Ground state of 23 particles with the logarithmic repulsion −ln r on an open cylinder

23 identical classical particles lie on the cylinder ρ = 1, 0 ≤ z ≤ 8 (ρ is the distance from the z axis). Each of the 253 pairs adds v = −ln r, with r the straight-line distance. Enclose the lowest energy E₀ over all configurations.

Bounds are rounded outwards (lower ones down, upper ones up). Gaps come from the printed bounds.

The tangent in r² at r = 5.96 gives v ≥ −1.2851 − 0.014076r² (rounded outwards). All points lie in a ball of squared radius 17, so Σ_pairs r² ≤ 8993, and E₀ ≥ −452. A regular 23-gon at ρ = 1 has the distances 0.272, 0.54, 0.797, 1.039, 1.262, 1.462, 1.634, 1.776, 1.885, 1.958, 1.995. Unrounded, they give v = 1.30, 0.617, 0.227, −0.0384, −0.233, −0.380, −0.491, −0.574, −0.634, −0.672, −0.691, so E₀ ≤ −36.

The best of 600 numerical descents (point group C1), with its particles grouped by place on the meridian, and with distances and energies from the unrounded positions:
particles | ρ | z | azimuths φ (°) | nearest r | Σv within
8 | 1 | 0 | 0 46 91 135 180 225 270 315 | 0.75 to 0.77 | −8.317
2 | 1 | 2.08 to 2.16 | 19 212 | 1.93 to 1.96 | −0.687
1 | 1 | 3.361 | 111 | 1.929 | 0
1 | 1 | 3.73 | 302 | 2.024 | 0
1 | 1 | 5.189 | 178 | 1.792 | 0
1 | 1 | 5.563 | 56 | 1.792 | 0
1 | 1 | 5.936 | 290 | 1.816 | 0
8 | 1 | 8 | 43 88 132 176 221 266 312 358 | 0.75 to 0.77 | −8.315
Pairs between rows add −308.613. The total, verified and rounded up, gives E₀ ≤ −325.93.

Let K(x, x′) = Σ_m K_m(s, s′) cos m(φ − φ′), s being the place on the meridian. If each K_m is a positive semidefinite form in a few functions of s, then Σ_ij K, with i = j included, is a sum of squares. Subtracting it and sharing the one-body terms among the pairs gives E₀ ≥ 253 min [v − 2K(x, x′) + W(x) + W(x′)] with W = −K(x, x)/22. With functions adapted to the trial configuration above, a semidefinite program picks K at sampled positions, and the minimum is then bounded rigorously on small cells that cover all positions. Its dual, the relaxed optimum, is a pair distribution that no configuration need have. The table gives its (uncertified) particle count and mean z in zones cut midway between the rows above. Gaps are relative to 23a|v′(a)| = 23.0, with a = 0.765 the median nearest distance.
functions for m = 0, 1, … | relaxed optimum | lower bound | gap | seconds
6 4 | 8.88 at 0.07, 0.92 at 1.53, 1.63 at 3.16, 0.02 at 3.95, 1.69 at 4.8, 0.04 at 5.69, 1.55 at 6.75, 8.27 at 7.99 | −339.5 | 59% | 5.5
8 6 3 | 8.53 at 0.01, 2.1 at 2.32, 0.51 at 3.15, 0.5 at 3.8, 0.78 at 4.81, 1.81 at 5.56, 0.23 at 6.42, 8.54 at 7.99 | −332.96 | 31% | 6.6
11 9 7 5 | 8.29 at ≈0, 1.83 at 2.17, 0.77 at 3.12, 1.11 at 3.95, 1.33 at 5.01, 0.44 at 5.53, 0.96 at 6.22, 8.27 at 8 | −327.53 | 7.0% | 6.3
13 12 12 11 8 3 | 8.25 at ≈0, 2.12 at 2.32, 0.2 at 3.15, 1.77 at 3.94, 0.23 at 4.97, 2.08 at 5.63, 0.1 at 5.97, 8.25 at 8 | −326.32 | 1.7% | 17
13 12 12 12 12 9 3 | 8.22 at ≈0, 2.27 at 2.34, 0.07 at 3.27, 1.88 at 3.99, 0.17 at 5.09, 1.87 at 5.65, 0.3 at 5.84, 8.22 at 8 | −326.19 | 1.1% | 26

A harmonic costs nothing on a thin ring where its own sum vanishes. On the trial's first row of 8, the unrounded angles give Σ_ij cos m(φ − φ′) = 0.0008, 0.003, 2×10⁻⁵, 4×10⁻⁵, 0.0001, 0.02 for m = 1 to 6. Of the best kernel's gap of 0.26 (with shares from unrounded values), 25% is the trial's Σ_ij K, led by m = 0 (20%). Passing from sampled positions to whole cells loses 52%, and the rest is pairs above the minimum.

The number n of particles with 1 < z < 7 is 7 in the trial and 6.56 in the best kernel's relaxed optimum. Once n is fixed, pairs with two, one or no particles there can have separate minima. For n = 7 a new kernel gives 21 × (−1.2821) + 112 × (−1.27961) + 120 × (−1.29854) ≥ −326.07. One more kernel is made for n = 0 to 6 together and one for n = 8 to 23 together (83 s in all), and each n takes the best bound from any kernel, the earlier ones included:
n | E, at least
0 to 4 | −325.33
5 | −325.72
6 | −326.11
7 | −326.07
8 | −325.69
9 | −324.98
10 to 23 | −324.27
Bounds above −325.93 rule out all but n = 6 and 7 for a ground state. In all, −326.11 ≤ E₀ ≤ −325.93, a gap of 0.78% against the tangent's 548%.